A quadrilateral in the magnetic field B = 1.2

The vertices are (0, 0), (6, 0), (7, 3) and (3, 4). Bound the lowest eigenvalue λ₁ of the continuum (−i∇ − A)², with curl A = B and hard walls.

Bounds, including that on |A|, are rounded outwards (lower ones down, upper ones up). Percentages come from the printed bounds.

The flux is 1.2×18.5/2π = 3.53 quanta. Take A = B(−0.7y + 1.3, 0.3x − 0.9).

corner | A/B | squared
(0, 0) | (1.3, −0.9) | 2.5
(6, 0) | (1.3, 0.9) | 2.5
(7, 3) | (−0.8, 1.2) | 2.08
(3, 4) | (−1.5, 0) | 2.25

So |A| ≤ 1.59B, and by the triangle inequality no √λₙ moves faster than 1.59 per unit of B. If the bound so carried for level n exceeds Ritz value n − 1, Lehmann–Goerisch restores tight lower bounds below n. Each step thus spends at least one level. At B = 0, where Lehmann–Goerisch starts the chain from Liu's bound on a higher level, 1.1705 ≤ λ₁ ≤ 1.1706. Each row carries one bound to the next field, checks it against the Ritz value below it, and encloses λ₁ there.

at the old B | new B | carried bound | Ritz | λ₁
λ₂₆ ≥ 21.59 | 0.01 | (√21.59 − 0.0159)² ≥ 21.44 | λ₂₅ ≤ 20.65 | 1.170 to 1.171
λ₂₃ ≥ 19.74 | 0.06 | (√19.74 − 0.0795)² ≥ 19.03 | λ₂₂ ≤ 18.51 | 1.171 to 1.172
λ₂₂ ≥ 18.35 | 0.07 | (√18.35 − 0.0159)² ≥ 18.21 | λ₂₁ ≤ 18.00 | 1.171 to 1.172
λ₂₁ ≥ 17.77 | 0.11 | (√17.77 − 0.0636)² ≥ 17.23 | λ₂₀ ≤ 16.92 | 1.173 to 1.174
λ₁₉ ≥ 16.48 | 0.14 | (√16.48 − 0.0477)² ≥ 16.09 | λ₁₈ ≤ 15.90 | 1.175 to 1.176
λ₁₈ ≥ 15.75 | 0.2 | (√15.75 − 0.0954)² ≥ 15.00 | λ₁₇ ≤ 14.80 | 1.181 to 1.182
λ₁₇ ≥ 14.72 | 0.26 | (√14.72 − 0.0954)² ≥ 13.99 | λ₁₆ ≤ 13.81 | 1.188 to 1.189
λ₁₆ ≥ 13.74 | 0.3 | (√13.74 − 0.0636)² ≥ 13.27 | λ₁₅ ≤ 13.13 | 1.194 to 1.195
λ₁₅ ≥ 13.06 | 0.33 | (√13.06 − 0.0477)² ≥ 12.71 | λ₁₄ ≤ 12.58 | 1.199 to 1.200
λ₁₄ ≥ 12.50 | 0.38 | (√12.50 − 0.0795)² ≥ 11.94 | λ₁₃ ≤ 11.80 | 1.209 to 1.210
λ₁₃ ≥ 11.75 | 0.44 | (√11.75 − 0.0954)² ≥ 11.10 | λ₁₂ ≤ 11.03 | 1.222 to 1.223
λ₁₂ ≥ 10.98 | 0.54 | (√10.98 − 0.159)² ≥ 9.951 | λ₁₁ ≤ 9.911 | 1.248 to 1.249
λ₁₁ ≥ 9.842 | 0.6 | (√9.842 − 0.0954)² ≥ 9.252 | λ₁₀ ≤ 9.214 | 1.266 to 1.267
λ₁₀ ≥ 9.151 | 0.67 | (√9.151 − 0.1113)² ≥ 8.490 | λ₉ ≤ 8.455 | 1.289 to 1.290
λ₉ ≥ 8.432 | 0.74 | (√8.432 − 0.1113)² ≥ 7.798 | λ₈ ≤ 7.726 | 1.315 to 1.316
λ₈ ≥ 7.714 | 0.84 | (√7.714 − 0.159)² ≥ 6.856 | λ₇ ≤ 6.791 | 1.355 to 1.356
λ₇ ≥ 6.779 | 0.93 | (√6.779 − 0.1431)² ≥ 6.054 | λ₆ ≤ 6.007 | 1.396 to 1.397
λ₆ ≥ 5.999 | 1.07 | (√5.999 − 0.2226)² ≥ 4.958 | λ₅ ≤ 4.915 | 1.466 to 1.467
λ₅ ≥ 4.911 | 1.13 | (√4.911 − 0.0954)² ≥ 4.497 | λ₄ ≤ 4.432 | 1.499 to 1.500
λ₄ ≥ 4.428 | 1.2 | (√4.428 − 0.1113)² ≥ 3.971 | λ₃ ≤ 3.254 | 1.53966 to 1.53968

After 20 steps with 561 quintic functions (6.3 s), 1.53966 ≤ λ₁ ≤ 1.53968, a width of 0.0054% of the magnetic shift, which is about 1.53968 − 1.1705 = 0.36918. Also 2.233 ≤ λ₂ ≤ 2.234 and 3.253 ≤ λ₃ ≤ 3.254. The Landau bound λ₁ ≥ B reaches 78% of λ₁, and the diamagnetic bound, which is the field-free 1.1705, reaches 76%. Uncertified, the field-free state has the position covariance C ≈ [0.793, 0.043; 0.043, 0.429], so its shift B² det C/tr C ≈ 0.399 in the best linear gauge is 1.08 times the true one.